Do 6dσ and 6fσ cross in ClNa²⁷⁺?

An electron in ℝ³ has H = −½Δ − 17/r_A − 11/r_B in atomic units, with A and B fixed R apart. In ξ = (r_A+r_B)/R and η = (r_B−r_A)/R, the level 6dσ has axial angular momentum m = 0, 3 nodes in ξ and 2 nodes in η, and 6fσ has m = 0, 2 nodes in ξ and 3 nodes in η (the names are those of the united atom). Are their energies E(R) ever equal?

Bounds are rounded outwards (lower ones down, upper ones up). The column "apart by at least" and the percentage come from the printed bounds.

6dσ starts from charge 28's 6d as −98/9 − 12.93R². 4sσ, 5pσ and 6dσ never cross, so at large R they end at −289/32 (n = 4 on A), −289/50 (n = 5 on A) and −289/72 (n = 6 on A), 6dσ with parabolic numbers n₁ = 3, n₂ = 2. There it is about −289/72 − 11/R + 99/(17R²).
6fσ starts from charge 28's 6f as −98/9 − 4.309R². 3sσ, 4pσ, 5dσ and 6fσ never cross, so at large R they end at −289/18 (n = 3 on A), −289/32 (n = 4 on A), −121/18 (n = 3 on B) and −289/50 (n = 5 on A), 6fσ with parabolic numbers n₁ = 2, n₂ = 2. There it is about −289/50 − 11/R.
These series put 6dσ lower at small R and 6fσ lower at large R.

With E = −2p²/R², 2r_Ar_B(H−E) is the sum of X = −∂(ξ²−1)∂ + p²(ξ²−1) − 28Rξ on ξ > 1 and Y = −∂(1−η²)∂ + p²(1−η²) − 6Rη on |η| < 1. 6dσ pairs X's fourth eigenvalue α with Y's third β, and 6fσ the third with the fourth. As α + β grows with p and vanishes at the level, a level is above a trial energy exactly when its α + β > 0 there. On Laguerre and Legendre series, X and Y are diagonal plus a sum of squares. Dropping the squares beyond a cut gives exact floors under α and β, and zeroing the coefficients beyond it gives ceilings.
At R = 0.4 and p = 0.98, 6dσ has α ≤ −6.9 and β ≤ 6.6, so α + β ≤ −0.3; 6fσ has α ≥ −12.4 and β ≥ 12.5, so α + β ≥ 0.1. So 6dσ < −2(0.98/0.4)² < 6fσ.
At R = 0.5 and p = 1.24, 6dσ has α ≥ −6.7 and β ≥ 6.9, so α + β ≥ 0.2; 6fσ has α ≤ −13.1 and β ≤ 12.9, so α + β ≤ −0.2. So 6fσ < −2(1.24/0.5)² < 6dσ.
Hence they cross between 0.4 and 0.5. At 0.5, cuts at N Laguerre and L Legendre terms give:
N | L | 6fσ | 6dσ | apart by at least | time
5 | 5 | [−13.0, −12.4] | [−14.3, −12.0] | overlap | 10 ms
6 | 5 | [−12.96, −12.50] | [−12.60, −12.15] | overlap | 9 ms
7 | 7 | [−12.529, −12.528] | [−12.161, −12.160] | 0.367 | 10 ms

Bisecting [0.4, 0.5], with cuts that enclose each level to 1/30 of their difference before rounding:
R | 6dσ | 6fσ | lower | N, L (each the larger of the two levels')
0.45 | [−12.238, −12.237] | [−12.208, −12.206] | 6dσ | 7, 7
0.48 | [−12.20, −12.19] | [−12.41, −12.40] | 6fσ | 7, 7
0.46 | [−12.225, −12.224] | [−12.274, −12.273] | 6fσ | 7, 7
0.455 | [−12.2309, −12.2308] | [−12.2404, −12.2401] | 6fσ | 7, 8
0.452 | [−12.235, −12.234] | [−12.221, −12.220] | 6dσ | 7, 7
0.454 | [−12.2322, −12.2321] | [−12.2337, −12.2336] | 6fσ | 7, 8
0.453 | [−12.2335, −12.2333] | [−12.2271, −12.2268] | 6dσ | 7, 8
A crossing lies in [0.453, 0.454], a range of 0.22%. The product RE falls as R grows, by the virial theorem, so the energy there is between 0.454×(−12.233)/0.453 ≥ −12.261 and 0.453×(−12.233)/0.454 ≤ −12.206, using long cuts for 6dσ's floor at 0.454 and its ceiling at 0.453.

There, uncertified, 6dσ has kinetic energy 11.7, ⟨ξ⟩ = 3.03 and ⟨η⟩ = −0.12 in its eigenfunctions of X and Y, and 6fσ has 15.2, 2.69 and −0.06, so the slopes differ by 3.5/0.453 ≈ 7.7. Both have m = 0, yet the non-crossing rule fails, because α is a further conserved quantity: about −6.76 for 6dσ and −12.7 for 6fσ.

Since RE falls, on a stretch [x, y] the difference 6dσ − 6fσ is at least (y × 6dσ's floor at y − x × 6fσ's ceiling at x)/y:
on [0.99, 1.2], (0.99×13.1 − 1.2×10.5)/1.2 ≥ 0.307;
on [0.85, 0.99], (0.85×13.2 − 0.99×11)/0.99 ≥ 0.333;
on [0.75, 0.85], (0.75×13.2 − 0.85×11.4)/0.85 ≥ 0.247;
on [0.676, 0.75], (0.676×13.1 − 0.75×11.6)/0.75 ≥ 0.207;
on [0.622, 0.676], (0.622×13 − 0.676×11.8)/0.676 ≥ 0.161;
on [0.583, 0.622], (0.583×12.9 − 0.622×11.9)/0.622 ≥ 0.191;
on [0.554, 0.583], (0.554×12.81 − 0.583×11.99)/0.583 ≥ 0.182;
on [0.5, 0.503], (0.5×12.52 − 0.503×12.16)/0.503 ≥ 0.285.
With 3 more such stretches, not shown, that excludes a crossing from 0.5 to 1.2.